Weighted clusters for the transverse-field Ising antiferromagnet on the J₁–J₂ triangular lattice, J = (1, 0.3), h = 0.8

Spins 1/2 with Pauli matrices X, Y, Z sit on the infinite J₁–J₂ triangular lattice. Its 2D cell has one site (A), and A(1,0) is A shifted by (1,0) cells. Each cell's six bonds form two symmetry classes:
class 1, J₁ = 1: A–A(1,0), A–A(0,1), A–A(1,−1) (first neighbours, making a connected net)
class 2, J₂ = 0.3: A–A(1,1), A–A(2,−1), A–A(1,−2) (second neighbours, making separate nets)
H = Σ J ZᵢZⱼ − h Σ Xᵢ counts each bond once, with h = 0.8. Bound the ground-state energy per site, e.

Bounds are rounded outwards (lower ones down, upper ones up). Unless stated otherwise, gaps and percentages come from the printed numbers.

Let z₁, z₂ be the means of ⟨ZZ⟩ over each class and x that of ⟨X⟩ over the sites. Then e = 3z₁ + 0.9 z₂ − 0.8 x. A site's X term anticommutes with its half of its bonds, of norm 3.9. Their squares add, so e ≥ −√(0.8² + 3.9²) ≥ −3.9813.

Any state bounds e from above. These repeat a unit along the given cell vectors, perhaps with commuting or disjoint gates on top, so that interval arithmetic can evaluate them on the infinite lattice.
optimized unit | repeated by | e ≤
two unentangled spins | (1,0) (1,−2) | −1.4230
two spins with 12 commuting gates exp(−iθSᶻSᶻ), one a bond, in local axes | (1,0) (1,−2) | −1.4267
one 16-site cluster | (3,2) (2,−4) | −1.4256
one 14-site cluster joined by three 4-site gates | (4,−2) (1,3) | −1.4265

For Anderson's cluster bound, spread one cell's total couplings, 3 for z₁, 0.9 for z₂ and −0.8 for x, over the matching terms in a cluster, to make an operator W. Averaged over its symmetry copies, ⟨W⟩ = e in the ground state, so e ≥ λ for its lowest eigenvalue λ. The weights can be tuned, and other terms added with weights that cancel over equivalent places, since neither changes that average. These are six of 50 clusters tried with tuned weights, each the best trade-off of bound and simplicity in its size range, except II, picked as a weaker contrast:
I, A with four of its twelve neighbours: A, A(−1,0), A(0,−1), A(−1,1), A(1,0)
II, a class-2 triangle with three of its 22 neighbours: A, A(1,1), A(−1,2), A(1,0), A(−1,1), A(0,2)
III, A with six of its twelve neighbours: A, A(1,0), A(−1,0), A(0,1), A(0,−1), A(1,−1), A(−1,1)
IV, a class-1 triangle with six of its 18 neighbours: A, A(1,0), A(0,1), A(1,1), A(1,−1), A(2,0), A(2,−1), A(0,−1), A(0,2)
V, a tetrahedron with seven of its 20 neighbours: A, A(1,0), A(0,1), A(1,1), A(−1,2), A(−1,1), A(0,2), A(2,0), A(1,−1), A(0,−1), A(2,1)
VI, a class-1 triangle with nine of its 18 neighbours: A, A(1,0), A(0,1), A(1,1), A(1,−1), A(−1,1), A(−1,0), A(0,−1), A(2,0), A(0,2), A(2,−1), A(−1,2)

The table has certified lower bounds on e, with the number of free weights in brackets. The gap is from a row's best bound to the best trial state's energy, relative to that energy's magnitude, 1.4267.
cluster | sites | bonds by class | equal weights | tuned weights | added pair terms | added three-site terms | gap | seconds
I | 5 | 6+3 | −1.6739 | −1.5535 (7) | −1.4819 (15) | −1.4730 (35) | 3.2% | 0.2
II | 6 | 6+6 | −2.1800 | none free | none free | none free | 53% | 0.1
III | 7 | 12+6 | −1.4970 | −1.4778 (2) | −1.4680 (4) | −1.4638 (11) | 2.6% | 0.5
IV | 9 | 16+8 | −1.5976 | −1.4547 (15) | −1.4396 (49) | not run | 0.90% | 3
V | 11 | 20+13 | −1.5445 | −1.4389 (23) | −1.4339 (81) | not run | 0.50% | 25
VI | 12 | 24+15 | −1.4708 | −1.4344 (8) | −1.4319 (29) | not run | 0.36% | 32
On VI, tuned weights close 83% of the gap from −1.4708 and added pair terms 5.7%. The 5 sites of I beat the 6 of II by 0.707.

Number the sites of VI from 1 to 12. Each row's terms share its weight evenly.
for | terms | equal weight | mean in a ground state of that W | tuned weight
z₁ | 1–2, 1–3, 2–3 | 0.375 | −0.300 | 0.75
z₁ | 1–5, 1–6, 2–4, 2–5, 3–4, 3–6 | 0.75 | −0.169 | 1.04
z₁ | 1–7, 1–8, 2–9, 2–11, 3–10, 3–12 | 0.75 | −0.257 | 0.68
z₁ | 4–9, 4–10, 5–8, 5–11, 6–7, 6–12 | 0.75 | −0.429 | 0.4
z₁ | 7–8, 9–11, 10–12 | 0.375 | −0.308 | 0.13
z₂ | 1–4, 2–6, 3–5 | 0.18 | −0.404 | 0.25
z₂ | 1–11, 1–12, 2–8, 2–10, 3–7, 3–9 | 0.36 | −0.287 | 0.39
z₂ | 4–11, 4–12, 5–7, 5–9, 6–8, 6–10 | 0.36 | −0.159 | 0.26
x | 1, 2, 3 | −0.2 | 0.378 | −0.41
x | 4, 5, 6 | −0.2 | 0.487 | −0.2
x | 7, 8, 9, 10, 11, 12 | −0.4 | 0.487 | −0.19
Equal weights let z₁ be −0.429 on 4–9 but −0.169 on the equivalent 1–5. Tuning gives these two terms the weights 0.067 and 0.17, and both means become −0.292 in a mixture of the tuned W's lowest states. With these rounded weights, interval Cholesky factorization proves W ≥ −1.4344, so e ≥ −1.4344.

That optimum still tells apart operators that the lattice makes equivalent. Added terms equalize the sets (a) and (b) in turn, each the best of up to four tried, using six of the 21 further free weights.
set | added terms | mean just before its turn | weight
(a) | Y₁Y₂, Y₁Y₃, Y₂Y₃ | 0.075 | 0.08
(a) | Y₁Y₅, Y₂Y₄, Y₃Y₄, Y₂Y₅, Y₁Y₆, Y₃Y₆ | 0.073 | 0.03
(a) | Y₂Y₉, Y₂Y₁₁, Y₃Y₁₀, Y₁Y₇, Y₁Y₈, Y₃Y₁₂ | 0.057 | −0.1
(a) | Y₄Y₉, Y₅Y₁₁, Y₆Y₁₂, Y₆Y₇, Y₅Y₈, Y₄Y₁₀ | 0.058 | 0
(a) | Y₇Y₈, Y₉Y₁₁, Y₁₀Y₁₂ | 0.063 | −0.01
(b) | Z₁Z₉, Z₁Z₁₀, Z₃Z₁₁, Z₂Z₇, Z₃Z₈, Z₂Z₁₂ | 0.856 | −0.24
(b) | Z₄Z₅, Z₄Z₆, Z₅Z₆ | 0.860 | 0.13
(b) | Z₇Z₁₂, Z₈Z₁₁, Z₉Z₁₀ | 0.869 | 0.11
The eleven earlier weights are now 1.34, 1.25, 0.27, 0.22, −0.08, 0.42, 0.43, 0.05, −0.62, −0.11, −0.07. With this rounding, W ≥ −1.4325, so e ≥ −1.4325, a gain of 0.0019. With unrounded weights, the two steps bring 54% and 46% of the gain. The table's −1.4319 comes from a separate certificate, with all 29 free weights tuned to seven decimals.

The best lower bound is the table's entry for VI with added pair terms, whose certificate isn't printed. So −1.4319 ≤ e ≤ −1.4267, which is 0.0037 to 0.0089 below the unentangled state's −1.4230. Diagonalizing 16 sites with periods (4,−4) (1,3) gives an uncertified −1.4269.
uncertified mean | optimum of cluster VI | best trial state | difference × coefficient in e
z₁ | −0.2937 | −0.2995 | −0.0174
z₂ | −0.2900 | −0.2971 | −0.0064
x | 0.3623 | 0.3261 | 0.0290
The last column adds up to 0.0052, which is cluster VI's gap.

Retuning cluster V, without added terms, at other values of h gives these bounds, beside its uncertified means:
h | e ≥ | z₁ | z₂ | x
0.2 | −1.3078 | −0.33 | −0.33 | 0.08
0.4 | −1.3315 | −0.33 | −0.32 | 0.16
0.6 | −1.3733 | −0.31 | −0.31 | 0.26
1 | −1.5354 | −0.26 | −0.23 | 0.56
1.2 | −1.6620 | −0.22 | −0.18 | 0.69
1.6 | −1.9702 | −0.18 | −0.12 | 0.83
Used as a trial state at another h, the original ground state has energy e + (−x)(h − 0.8), which can't be below that row's bound. Since e ≤ −1.4267, h = 1 gives x ≤ (−1.5354 + 1.4267)/(−0.2) ≤ 0.544 and h = 0.6 gives x ≥ (−1.3733 + 1.4267)/0.2 ≥ 0.267.